Proving Temple's hypothesis for ¹Σ⁺, ³Σ⁺ and ³Π in BeH₆⁸⁺ (line, R = 1.5 bohr)

Two electrons move in the continuum around fixed nuclei: H(1), H(2), Be, H(3), H(4), H(5) and H(6) lie on a line in that order, with spacing R, where R = 1.5. In atomic units Ĥ = h₁ + h₂ + 1/r₁₂, with h = −∇²/2 − 1/r_H(1) − 1/r_H(2) − 4/r_Be − 1/r_H(3) − 1/r_H(4) − 1/r_H(5) − 1/r_H(6). Energies omit the nuclear repulsion, 4·1/1.5 + 2·4/1.5 + 3·1/3 + 2·4/3 + 3·1/4.5 + 4/4.5 + 2·1/6 + 4/6 + 2·1/7.5 + 1/9 = 14.6. The point group is C∞v, of whose rotations about the z axis only multiples of 45° are used to sort the states. In each of the sectors ¹Σ⁺ (totally symmetric), ³Σ⁺ and ³Π (transforming like x), the levels are E₀ ≤ E₁ ≤ …, with each multiplet counted once. How much repulsion must a bound on E₁ keep for Temple's inequality to bound E₀?

Bounds are rounded outwards (lower ones and ρ down, upper ones up). Gaps and widths come from the printed numbers, and the gaps are rounded up.

For a normalized ψ of K symmetrized correlated Gaussians, λ = ⟨Ĥ⟩ is an upper bound and r = (Ĥ − λ)ψ is the residual. If λ < ρ ≤ E₁, then (Ĥ − E₀)(Ĥ − ρ) ≥ 0, which gives Temple's E₀ ≥ λ − ‖r‖²/(ρ − λ). Even with half its kinetic energy, h is certified to stay above −24. So with T the electrons' kinetic energy and any s > 0, Ĥ + c ≥ (T + s)/2 for c = 48 + s/2. Dividing the product by Ĥ + c discounts the residual's short wavelengths, and gives the weighted bound E₀ ≥ λ − μ(ρ + c)/(ρ − λ) for a certified μ ≥ 2⟨r|(T + s)⁻¹|r⟩. Both norms are rounded up far enough to cover the rounding of λ.

The states of h below −2.45 are counted by the eigenvalues above 1 of its Birman–Schwinger kernel. Expanding that in 2695 Sturmians, with a bound on the rest, shows that eigenvalue number 17 is at most 0.998, so there are only 16: 8×σ + 3×π + δ. Gaussian orbitals |i⟩ approximate those, and 5×σ + 2×π more, marked °, allow for correlation. Bounds on their residuals prove h ≥ Σ eᵢ|i⟩⟨i| − 2.45(1 − P), where P projects on all 25. These are the main ones used below, with their radius about the centre of charge, their mean inverse distance from each kind of centre (which shows where they sit) and their e:

orbital | √⟨r²⟩ | ⟨1/r_H(1)⟩ | ⟨1/r_H(2)⟩ | ⟨1/r_Be⟩ | ⟨1/r_H(3)⟩ | ⟨1/r_H(4)⟩ | ⟨1/r_H(5)⟩ | ⟨1/r_H(6)⟩ | e
1σ | 1.13 | 0.33 | 0.67 | 4.01 | 0.67 | 0.33 | 0.22 | 0.17 | −10.419
2σ | 1.35 | 0.30 | 0.61 | 0.93 | 1.18 | 0.48 | 0.27 | 0.19 | −4.815
3σ | 2.15 | 0.45 | 1.09 | 0.97 | 0.59 | 0.33 | 0.21 | 0.16 | −4.505
1π | 1.60 | 0.32 | 0.58 | 1.08 | 0.60 | 0.33 | 0.22 | 0.17 | −4.187
4σ | 2.2 | 0.19 | 0.28 | 0.52 | 0.67 | 1.12 | 0.63 | 0.32 | −3.715
5σ | 2.8 | 0.63 | 0.76 | 0.65 | 0.49 | 0.33 | 0.29 | 0.19 | −3.316
6σ | 3.3 | 0.41 | 0.40 | 0.47 | 0.52 | 0.50 | 0.76 | 0.45 | −3.130
2π | 2.1 | 0.29 | 0.46 | 0.56 | 0.62 | 0.44 | 0.28 | 0.20 | −3.010
7σ | 3.3 | 0.46 | 0.46 | 0.44 | 0.51 | 0.43 | 0.45 | 0.38 | −2.812
3π | 2.9 | 0.36 | 0.49 | 0.54 | 0.41 | 0.34 | 0.25 | 0.18 | −2.644
8σ | 3.1 | 0.20 | 0.27 | 0.46 | 0.47 | 0.61 | 0.44 | 0.46 | −2.512
4π° | 1.7 | 0.31 | 0.57 | 1.55 | 0.61 | 0.37 | 0.25 | 0.18 | −2.103
10σ° | 2.0 | 0.40 | 0.62 | 1.89 | 0.82 | 0.43 | 0.24 | 0.18 | −1.956
5π° | 2.1 | 0.36 | 0.58 | 1.19 | 0.62 | 0.32 | 0.22 | 0.16 | −1.498

Without repulsion a configuration has its bare energy, the sum of its e. A state with an electron outside P is only known to lie above −10.419 − 2.45 = −12.869, a ceiling on every bound from these orbitals. Bazley's projection restores part of the repulsion: by Cauchy–Schwarz, 1/r₁₂ is at least the operator that is (Q r₁₂ Q)⁻¹ on a set Q of configurations and 0 elsewhere, so that replacement lowers every level. A bound is set either by an eigenvalue of the matrix inside Q or by something left outside. Q starts from the lowest two configurations. Each later step adds the lowest one outside if that holds the bound down, and otherwise the one that gains most at that step. The first few give a certificate: with their bare energies D on a diagonal and a rounded matrix M ≥ Q r₁₂ Q, completing squares in D + M⁻¹ − x leaves as many negative ones as there are eigenvalues below x. That is done with the exact M⁻¹ and shown rounded, without terms under 0.0005, and rounding M and x can leave it a little below the table's row for the same configurations. The conclusions use each table's last row, and not these short certificates. Each table also shows how far below λ the two bounds on E₀ fall with that ρ, rounded up.

¹Σ⁺ has 13·14/2 (σ⊗σ) + 5·6/2 (π⊗π) + 1·2/2 (δ⊗δ) = 107 configurations. With K = 128 (14 s), λ = −18.4369697, ‖r‖² = 1.36, s = 10, c = 53 and μ = 3.21×10⁻⁶.

added to Q | its bare energy | ρ set by | ρ | ρ − λ | Temple gap | weighted gap
nothing |  | 1σ 2σ | −15.234 | 3.2029697 | 0.425 | 0.0000379
(1σ)² | −10.419 − 10.419 = −20.838 | 1σ 2σ | −15.234 | 3.2029697 | 0.425 | 0.0000379
1σ 2σ | −10.419 − 4.815 = −15.234 | 1σ 3σ | −14.924 | 3.5129697 | 0.388 | 0.0000348
1σ 3σ | −10.419 − 4.505 = −14.924 | Q's matrix | −14.501 | 3.9359697 | 0.346 | 0.0000314
1σ 4σ | −10.419 − 3.715 = −14.134 | Q's matrix | −14.486 | 3.9509697 | 0.345 | 0.0000313
1σ 6σ | −10.419 − 3.130 = −13.549 | Q's matrix | −14.475 | 3.9619697 | 0.344 | 0.0000313
1σ 8σ | −10.419 − 2.512 = −12.931 | Q's matrix | −14.466 | 3.9709697 | 0.343 | 0.0000312
all 107 |  | Q's matrix | −14.418 | 4.0189697 | 0.339 | 0.0000309

Dropping the repulsion already gives ρ > λ. For the first three, with x = −14.502:

rows of M | rows of M⁻¹, to four decimals | diagonal of D + M⁻¹ − x
0.547  −0.042  −0.143 | 1.8776  0.0450  0.1759 | −4.4584
−0.042  1.361  0.100 | 0.0450  0.7394  −0.0450 | 0.0074
−0.143  0.100  1.501 | 0.1759  −0.0450  0.6860 | 0.2640

The quadratic form is about −4.458(v₁ − 0.010v₂ − 0.039v₃)² + 0.271(v₃ − 0.159v₂)² + 0.0010v₂². Outside Q nothing is below 1σ 4σ at −14.134, so E₁ ≥ −14.502, against the table's −14.501.

³Σ⁺ has 13·12/2 (σ⊗σ) + 5·4/2 (π⊗π) = 88 configurations. With K = 256 (43 s), λ = −14.42629, ‖r‖² = 1.35, s = 10, c = 53 and μ = 1.93×10⁻⁵.

added to Q | its bare energy | ρ set by | ρ | ρ − λ | Temple gap | weighted gap
nothing |  | 1σ 3σ | −14.924 | −0.49771 | no bound | no bound
1σ 2σ | −10.419 − 4.815 = −15.234 | Q's matrix | −14.529 | −0.10271 | no bound | no bound
1σ 3σ | −10.419 − 4.505 = −14.924 | Q's matrix | −14.261 | 0.16529 | 8.17 | 0.00453
1σ 7σ | −10.419 − 2.812 = −13.231 | Q's matrix | −14.253 | 0.17329 | 7.80 | 0.00432
1σ 6σ | −10.419 − 3.130 = −13.549 | Q's matrix | −14.246 | 0.18029 | 7.49 | 0.00415
1σ 10σ° | −10.419 − 1.956 = −12.375 | Q's matrix | −14.240 | 0.18629 | 7.25 | 0.00402
1σ 5σ | −10.419 − 3.316 = −13.735 | Q's matrix | −14.233 | 0.19329 | 6.99 | 0.00388
all 88 |  | Q's matrix | −14.202 | 0.22429 | 6.02 | 0.00334

In this order it takes two configurations to lift ρ above λ. For the first three, with x = −14.254:

rows of M | rows of M⁻¹, to four decimals | diagonal of D + M⁻¹ − x
1.418  −0.086  0.041 | 0.7077  0.0388  −0.0056 | −0.2723
−0.086  1.527  −0.289 | 0.0388  0.6686  0.0607 | −0.0014
0.041  −0.289  3.157 | −0.0056  0.0607  0.3224 | 1.3454

The quadratic form is about 1.345(v₃ − 0.004v₁ + 0.045v₂)² − 0.272(v₁ − 0.143v₂)² + 0.0014v₂². Outside Q nothing is below 1σ 4σ at −14.134, so E₁ ≥ −14.254, against the table's −14.253.

³Π has 13·5 (σ⊗π) + 5·1 (π⊗δ) = 70 configurations. With K = 256 (85 s), λ = −13.67555, ‖r‖² = 1.37, s = 10, c = 53 and μ = 2.36×10⁻⁵. This ψ also reaches ³Φ, which Bazley's bound puts above −12.869.

added to Q | its bare energy | ρ set by | ρ | ρ − λ | Temple gap | weighted gap
nothing |  | 1σ 2π | −13.429 | 0.24655 | 5.56 | 0.00379
1σ 1π | −10.419 − 4.187 = −14.606 | 1σ 2π | −13.429 | 0.24655 | 5.56 | 0.00379
1σ 2π | −10.419 − 3.010 = −13.429 | 1σ 3π | −13.063 | 0.61255 | 2.24 | 0.00154
1σ 3π | −10.419 − 2.644 = −13.063 | Q's matrix | −12.955 | 0.72055 | 1.91 | 0.00132
1σ 4π° | −10.419 − 2.103 = −12.522 | Q's matrix | −12.939 | 0.73655 | 1.87 | 0.00129
1σ 5π° | −10.419 − 1.498 = −11.917 | Q's matrix | −12.933 | 0.74255 | 1.85 | 0.00128
2σ 3π | −4.815 − 2.644 = −7.459 | Q's matrix | −12.932 | 0.74355 | 1.85 | 0.00128
all 70 |  | Q's matrix | −12.928 | 0.74755 | 1.84 | 0.00127

Dropping the repulsion already gives ρ > λ. For the first three, with x = −12.956:

rows of M | rows of M⁻¹, to four decimals | diagonal of D + M⁻¹ − x
1.249  −0.106  −0.323 | 0.8298  0.0287  0.1033 | −0.8202
−0.106  2.121  0.263 | 0.0287  0.4786  −0.0463 | 0.0056
−0.323  0.263  2.521 | 0.1033  −0.0463  0.4147 | 0.3077

The quadratic form is about −0.820(v₁ − 0.035v₂ − 0.126v₃)² + 0.321(v₃ − 0.133v₂)² + 0.0010v₂². Outside Q nothing is below the ceiling at −12.869, so E₁ ≥ −12.956, against the table's −12.955.

Below, E₀ is enclosed by λ and the smallest gap. Separate Ritz calculations bound E₁ from above. The width of E₀'s enclosure is given relative to the ionization energy (the ion's ground energy, from a separate trial function, less this level's upper bound: −10.390 + 18.436 = 8.046 for ¹Σ⁺, −10.390 + 14.426 = 4.036 for ³Σ⁺, −10.390 + 13.675 = 3.285 for ³Π).

sector | leading configurations of E₀ → E₁ (uncertified) | E₀ | width | E₁ | E₁ − E₀
¹Σ⁺ | (1σ)² (98%) → 1σ 2σ (89%) | [−18.4370006, −18.4369697] | 0.00038% | [−14.418, −14.365] | [4.018, 4.073]
³Σ⁺ | 1σ 2σ (92%) → 1σ 3σ (93%) | [−14.42963, −14.42629] | 0.083% | [−14.202, −14.153] | [0.224, 0.277]
³Π | 1σ 1π (96%) → 1σ 2π (97%) | [−13.67682, −13.67555] | 0.039% | [−12.928, −12.862] | [0.747, 0.815]

The second Ritz value of ψ's Gaussians, −14.270 in ¹Σ⁺, is above E₁ and would be a false ρ. The lowest triplet is ³Σ⁺, as the same methods give ³Π ≥ −13.67682 and at least −12.869 in every other sector.